Diffusion coefficient of an exclusion process with neighbour-dependent hopping

Each site of an infinite chain is empty (0) or holds a particle (1). Strings of adjacent sites change at these rates:
0100 ⇌ 0010: 10 both ways
0101 ⇌ 0011: 2 both ways
1100 ⇌ 1010: 4 both ways
1101 ⇌ 1011: 1 both ways
In equilibrium the sites are independent, and 0, 1 have probabilities 1/3, 2/3. Particles are conserved, so there is no gap: if nothing else is conserved, hydrodynamics predicts that a wave of small wave number k relaxes at the rate Dk². Bound the Green–Kubo coefficient D.

Bounds are rounded outwards (lower ones down, upper ones up). Percentages come from the printed bounds, and the one after “at least” is rounded down.

The density is 2/3, and the particle number's variance per site is χ = 2/9. By the Varadhan–Spohn formula, Dχ is the infimum of ΣPc(d + δG)². The sum is over the forward moves, of probability P, rate c and particle displacement d, and δG is the change in any weighted count G of local patterns. G = 0 gives Dχ ≤ (2/81)(10) + (4/81)(2) + (4/81)(4) + (8/81) = 52/81, so D ≤ 26/9.

Upper bounds. Let N count a pattern, with * for any site. Scaling one count optimally removes b²/A, where b = ΣPc·d·δG and A = ΣPc·δG². For G = N(11), the flux Pc splits by (d, δG) as (1, −1): 16/81, (1, 0): 28/81, (1, 1): 8/81. The best distinct gains from a pattern of up to 4 sites that contains no 0, alone or less its mirror image:
G | b | A | D ≤
N(11) | −8/81 | 8/27 | 2.741
N(1*1) | 8/81 | 424/729 | 2.814
N(111) | −16/243 | 176/729 | 2.809
N(1*11) | 40/729 | 200/729 | 2.840
N(11*1) | −40/729 | 536/2187 | 2.834
N(1*11) − N(11*1) | 80/729 | 3296/6561 | 2.782
Together, N(11) and N(1*11) − N(11*1) have A = [[1944,288], [288,3296]]/6561 and b = (−8/81, 80/729). The weights −A⁻¹b = (113/305, −153/610) remove b·A⁻¹b, and give D ≤ 2.601.

Lower bounds. Take other reversible rates a, of either sign, on the same moves, such that forward minus backward rates in a window equal h(window less its last site) − h(window less its first). Then ΣPa·δG = 0 for every G, and Cauchy–Schwarz gives Dχ ≥ (ΣPad)²/Σ(Pa²/c).
With each rule padded to 4 sites, take a = 7 for 0100→0010, 4 for 0101→0011, 4 for 1100→1010, 1 for 1101→1011. Then h = 7[*1*] − 3[*11] + 3[1*1] − 3[11*], where brackets test a pattern. So Dχ ≥ (2/3)²/(329/405), and D ≥ 810/329.
With each rule padded to 6 sites, take a = 8 for 001000→000100, 7 for 001001→000101, 7 for 101000→100100, 6 for 101001→100101, 4 for 001010→000110, 4 for 001011→000111, 3 for 101010→100110, 3 for 101011→100111, 4 for 011000→010100, 3 for 011001→010101, 4 for 111000→110100, 3 for 111001→110101, 1 for 011010→010110, 1 for 011011→010111, 1 for 111010→110110, 1 for 111011→110111. Then h = 8[**1**] − [**1*1] − 4[**11*] + [**111] + [*1**1] + 3[*1*1*] − [*1*11] − 4[*11**] + [*111*] + [1**1*] − [1*1**] − [11*1*] + [111**]. So Dχ ≥ (16/27)²/(2294/3645), and D ≥ 2.510.

Optimizing over all patterns, or all such rates, within a window:
sites | independent choices of a | D ≥ | D ≤ | seconds
2 | – | – | 2.741 | <0.01
3 | – | – | 2.741 | <0.01
4 | 2 | 2.464 | 2.599 | <0.01
5 | – | – | 2.5864 | 0.01
6 | 4 | 2.518 | 2.5818 | 0.1
7 | – | – | 2.5807 | 0.1
8 | 10 | 2.5707 | 2.5803 | 0.7
10 | 32 | 2.5766 | – | 1

So 2.5766 ≤ D ≤ 2.5803, a width of 0.14% of the upper bound. The uncorrelated estimate G = 0 is too high by at least 11%. With the same rates at other densities (a on 8 sites, G on 7):
density | bound from G = 0 | D ≥ | D ≤
2/11 | 7.620 | 7.397 | 7.420
2/5 | 5.200 | 4.779 | 4.812
6/7 | 1.674 | 1.549 | 1.551
18/19 | 1.225 | 1.184 | 1.185